Entropy of a four-state model with exclusions up to second neighbours on the square lattice

Each site of the infinite square lattice is in one of the states a, b, c, d. Nearest neighbours may not form the pairs ad, bc, cd or dd, and diagonal neighbours may not form the pairs bb, bc or cc, in either order. All allowed configurations have weight 1. Bound κ = lim Z^(1/N), where Z sums these weights on a rectangle of N sites with free boundaries. The entropy per site is ln κ.

Bounds are rounded outwards (lower ones down, upper ones up), and the gaps between them come from the printed numbers.

Let λₙ and μₙ be the growth factors of Z per row on an open strip and on a cylinder, with rows of n sites. Building Z column by column instead uses a matrix S that is symmetric, because the weights are mirror symmetric. Rayleigh's principle for S, with half of a strip as trial vector, gives κ^(n−m) ≥ λₙ/λₘ for odd m < n, and tr Sⁿ gives κⁿ ≤ μₙ for even n (Calkin–Wilf).

Each growth factor is the top eigenvalue of a transfer matrix T. Rows equivalent under spatial symmetry form one class, as do those joined by a slash, which continue alike. Entry (i, j) sums the weights of all rows of class j that can follow one of class i. Rows that are forbidden, or that nothing can follow, are left out.

Strip of 1, on a, b, c, d: T = [1 1 1 0; 1 1 0 1; 1 0 1 0; 0 1 0 0] has the characteristic factor x³ − 3x² + 3, so λ₁ ≈ 2.5321.
Strip of 2, on aa, ab, ac, bb/cc: T = [1 2 2 2; 1 1 0 0; 1 0 1 0; 1 0 0 0] has the characteristic factor x³ − 2x² − 5x + 2, so λ₂ ≈ 3.3234. Closing it changes nothing, so μ₂ = λ₂.
Strip of 3, on aaa, aab, aac, aba, abb/acc/bbb/ccc, aca, bab, bac, cac: T = [1 2 2 1 6 1 1 2 1; 1 2 1 0 0 0 1 1 0; 1 1 2 0 0 0 0 1 1; 1 0 0 1 0 0 0 0 0; 1 0 0 0 0 0 0 0 0; 1 0 0 0 0 1 0 0 0; 1 2 0 0 0 0 1 0 0; 1 1 1 0 0 0 0 1 0; 1 0 2 0 0 0 0 0 1] maps (37, 21, 21, 7, 6, 7, 15, 15, 15) to (231, 130, 130, 44, 37, 44, 94, 94, 94), so 37/6 ≤ λ₃ ≤ 44/7. Numerically, λ₃ ≈ 6.2240.
Cylinder of 3, on aaa, aab, aac, abb/acc/bbb/ccc: T = [1 3 3 8; 1 1 0 0; 1 0 1 0; 1 0 0 0] has the characteristic factor x³ − 2x² − 13x + 8, so μ₃ ≈ 4.4958.
Strip of 4, on aaaa, aaab, aaac, aaba, aabb/aacc, aaca, abab, abac, abba/abbb/acca/accc/bbbb/cccc, acab, acac, baab, baac, babb/bacc, bbac/cacc, caac: T = [1 2 2 2 4 2 2 2 8 2 2 1 2 4 4 1; 1 2 1 1 2 1 1 0 0 1 0 1 1 2 0 0; 1 1 2 1 2 1 0 1 0 0 1 0 1 0 2 1; 1 1 1 1 0 0 1 1 0 0 0 0 0 0 0 0; 1 1 1 0 0 0 0 0 0 0 0 0 0 0 0 0; 1 1 1 0 0 1 0 0 0 1 1 0 0 0 0 0; 1 1 0 1 0 0 1 0 0 0 0 0 0 0 0 0; 1 0 1 1 0 0 0 1 0 0 0 0 0 0 0 0; 1 0 0 0 0 0 0 0 0 0 0 0 0 0 0 0; 1 1 0 0 0 1 0 0 0 1 0 0 0 0 0 0; 1 0 1 0 0 1 0 0 0 0 1 0 0 0 0 0; 1 2 0 0 0 0 0 0 0 0 0 1 0 0 0 0; 1 1 1 0 0 0 0 0 0 0 0 0 1 0 0 0; 1 1 0 0 0 0 0 0 0 0 0 0 0 0 0 0; 1 0 1 0 0 0 0 0 0 0 0 0 0 0 0 0; 1 0 2 0 0 0 0 0 0 0 0 0 0 0 0 1] maps (39, 19, 19, 11, 8, 11, 8, 8, 4, 8, 8, 9, 9, 6, 6, 9) to (371, 180, 180, 104, 77, 104, 77, 77, 39, 77, 77, 86, 86, 58, 58, 86), so 104/11 ≤ λ₄ ≤ 39/4. Numerically, λ₄ ≈ 9.5315.
Cylinder of 4, on aaaa, aaab, aaac, aabb/aacc/abbb/accc/bbbb/cccc, abab, abac, acac: T = [1 4 4 18 2 4 2; 1 2 1 0 1 1 0; 1 1 2 0 0 1 1; 1 0 0 0 0 0 0; 1 2 0 0 1 0 0; 1 1 1 0 0 1 0; 1 0 2 0 0 0 1] maps (54, 17, 17, 7, 13, 13, 13) to (420, 131, 131, 54, 101, 101, 101), so 131/17 ≤ μ₄ ≤ 420/54. Numerically, μ₄ ≈ 7.7466.

Each eigenvalue lies between a Rayleigh quotient and the largest ratio (Tv)ᵢ/vᵢ of a positive vector (Collatz–Wielandt), and what follows uses those enclosures unrounded, or the exact values. The table takes the best m, and gives the least gap so far in ln κ over the entropy, Δ ≈ 0.499 per site.
n | m | κ ≥ | κ ≤ | gap/Δ | time
2 | 1 | 1.3125 | 1.8231 | 66% | <0.01 s
3 | 1 | 1.5678 | – | 30% | <0.01 s
4 | 1 | 1.5555 | 1.6684 | 12% | <0.01 s
5 | 3 | 1.6282 | – | 4.9% | <0.01 s
6 | 3 | 1.6180 | 1.6512 | 2.8% | 0.03 s
7 | 5 | 1.6387 | – | 1.5% | 0.03 s
8 | 5 | 1.6346 | 1.6481 | 1.1% | 1 s
9 | 7 | 1.6434 | – | 0.57% | 2 s

Parity matters here: λ₃/λ₂ = 1.873 exceeds κ and μ₅^(1/5) = 1.6451 is below κ. The trial vector may also weight the states a, b, c, d along each side of the strip: (2, 1, 1, 0) lifts √(λ₃/λ₁) from 1.5678 to 1.6386, and (5, 2, 2, 3) lifts √(λ₅/λ₃) from 1.6282 to 1.6467.

Altogether 1.6467 ≤ κ ≤ 1.6481, so 0.49877 ≤ ln κ ≤ 0.49963. With activities exp(∓0.2) for state a, μ₈ gives κ ≤ 1.4157 and κ ≤ 1.9241. By convexity, with κ ≥ 1.6467, its share ρ of the sites obeys 0.755 ≤ ρ ≤ 0.779.